Bose–Hubbard model on the tetragonal lattice at filling 1

Each site of the infinite tetragonal lattice (square layers directly above one another) holds any number of bosons, n = b†b. A site has 4 in-plane bonds and 2 interlayer bonds.
H = −Σ_in-plane K_ij − ½ Σ_interlayer K_ij + Σ u_i, with K_ij = b_i†b_j + h.c. and u = 6n(n − 1).
Bound e, the lowest energy per site at mean density ⟨n⟩ = 1.

Bounds and percentage ranges are rounded outwards (lower ends down, upper ends up). Gaps and other percentages come from the printed numbers.

Anderson's bound writes H as a sum of overlapping cluster Hamiltonians h, each at least its lowest level. Single bonds need no chemical potential here. Each h conserves N = Σ n, so small N can be diagonalized (levels at or near the minimum are rounded down, to certified floors). For the tail of large N, h is bounded by a sum of one-site floors, since ±K_ij ≤ n_i + n_j.
An in-plane bond has h = −K₁₂ + 0.2(u₁ + u₂). On |1, 1⟩, |2, 0⟩ (symmetrized) it is [0, −2; −2, 2.4]. For N = 0…2 the lowest levels are 0, −1, −1.1324. For whole n the floor is 1.2n² − 2.2n ≥ n − 2 on each end, so h ≥ N − 4, which is at least −1 from N = 3 on.
An interlayer bond has 1/2 times the h of an in-plane bond.
So e ≥ 2 × (−1.1324) − 0.5662 ≥ −2.831.

For the star of bonds around a site, let h be 0.58u − 1.91n at the centre, plus the mean of 0.35u − 0.73n − 2K over its 4 in-plane neighbours, plus the mean of 0.07u − 0.08n − 0.5K over its 2 interlayer neighbours. For N = 0…10 the lowest levels are 0, −2.411, −3.182, −3.738, −4.132, −4.389, −4.534, −4.5673, −4.469, −4.245, −3.905, and none is below −3.448 from there to N = 15. For whole n the floor is 3.48n² − 7.89n ≥ n − 5.41 on the centre, 0.525n² − 1.2075n ≥ n − 2.315 on each of 4 tips and 0.21n² − 0.5n ≥ n − 2.64 on each of 2 tips, so h ≥ N − 19.95, which is at least −3.95 from N = 16 on. The stars add up to H with u replaced by u − 2.72n, so e ≥ 2.72 − 4.5673 ≥ −1.848.

Trial states bound e from above. The best Gutzwiller product of one-site states that was found has probabilities P(0), P(1), … ≈ 0.174, 0.659, 0.159, 0.008, <0.001, … with |⟨b⟩| = 0.86. From its unrounded amplitudes, on-site energy 2.189 and hopping −3.687 give e ≤ −1.498. Products of clusters of 2 sites, holding 1/4 of the in-plane bonds, give −1.519. Those of 4 sites, holding 1/2 of the in-plane bonds, give −1.543.

In the table, a cluster's bonds first have equal weights within a class, each with its share of its ends. Then each u, n and bond gets its own weight. The chemical potential is optimized for every entry. Sectors up to the listed N are certified one by one, on symmetric states, which hold the lowest level by Perron–Frobenius. Gaps from the reweighted bounds to −1.543 are relative to T = 3.69, the size of the hopping energy in the cluster product.
clusters | sites | N ≤ | states in the largest sector | e ≥ (equal) | e ≥ (reweighted) | gap | seconds
bonds | 2, 2 | 24 | 13 | −2.831 | −2.831 | 35% | 0.2
4-rings | 4, 4 | 8 | 45 | −2.177 | −2.173 | 17% | 0.1
stars | 7 | 15 | 2981 | −1.862 | −1.847 | 8.2% | 2

Once averaged over the lattice's symmetries, a state has the same ⟨n⟩, ⟨u⟩ and ⟨K⟩ throughout each class, and reweighting exploits that. The optimum of the equally weighted stars has these uncertified averages:
part | averages | its best share of the class's u or K
α: 1 site of degree 6 | ⟨n⟩ = 1.00, ⟨u⟩ = 2.09 | 0.58
β: 4 sites of degree 1 | ⟨n⟩ = 1.00, ⟨u⟩ = 1.81 | 0.35
γ: 2 sites of degree 1 | ⟨n⟩ = 0.99, ⟨u⟩ = 1.57 | 0.07
4 in-plane bonds α–β | ⟨K⟩ = 1.54 | 1.00
2 interlayer bonds α–γ | ⟨K⟩ = 1.43 | 1.00
After reweighting, ⟨u⟩ = 1.96 on sites, ⟨K⟩ = 1.53 on in-plane bonds and ⟨K⟩ = 1.48 on interlayer bonds. Leaving the weights of n or of u unoptimized gives −1.851 or −1.862. With all weights free, also making equivalent sites agree on every P(n) up to n = 4 adds nothing visible. At the reweighted optimum (−1.847) the 7-site cluster has N = 7, and P(n) ≈ 0.158, 0.690, 0.147, 0.005, <0.001, … on a site of degree 6, against 0.172, 0.664, 0.157, 0.007, <0.001, … in the cluster product. Thus −1.847 ≤ e ≤ −1.543, and the Gutzwiller bound is too high by 1.2% to 9.5% of T.

With the hopping scaled by s, using reweighted stars:
s | e ≥ | Gutzwiller e ≤ | its largest |⟨b⟩|
1/4 | −0.062 | 0.000 | 0
1/2 | −0.344 | −0.064 | 0.52
3/4 | −0.971 | −0.649 | 0.78
5/4 | −2.846 | −2.467 | 0.90
3/2 | −3.911 | −3.505 | 0.92
2 | −6.150 | −5.699 | 0.95
As e is concave in s, the true hopping energy at s = 1 is at least (−6.15 + 1.543)/1 = −4.607 and at most (−1.543 + 0.344)/0.5 = −2.398.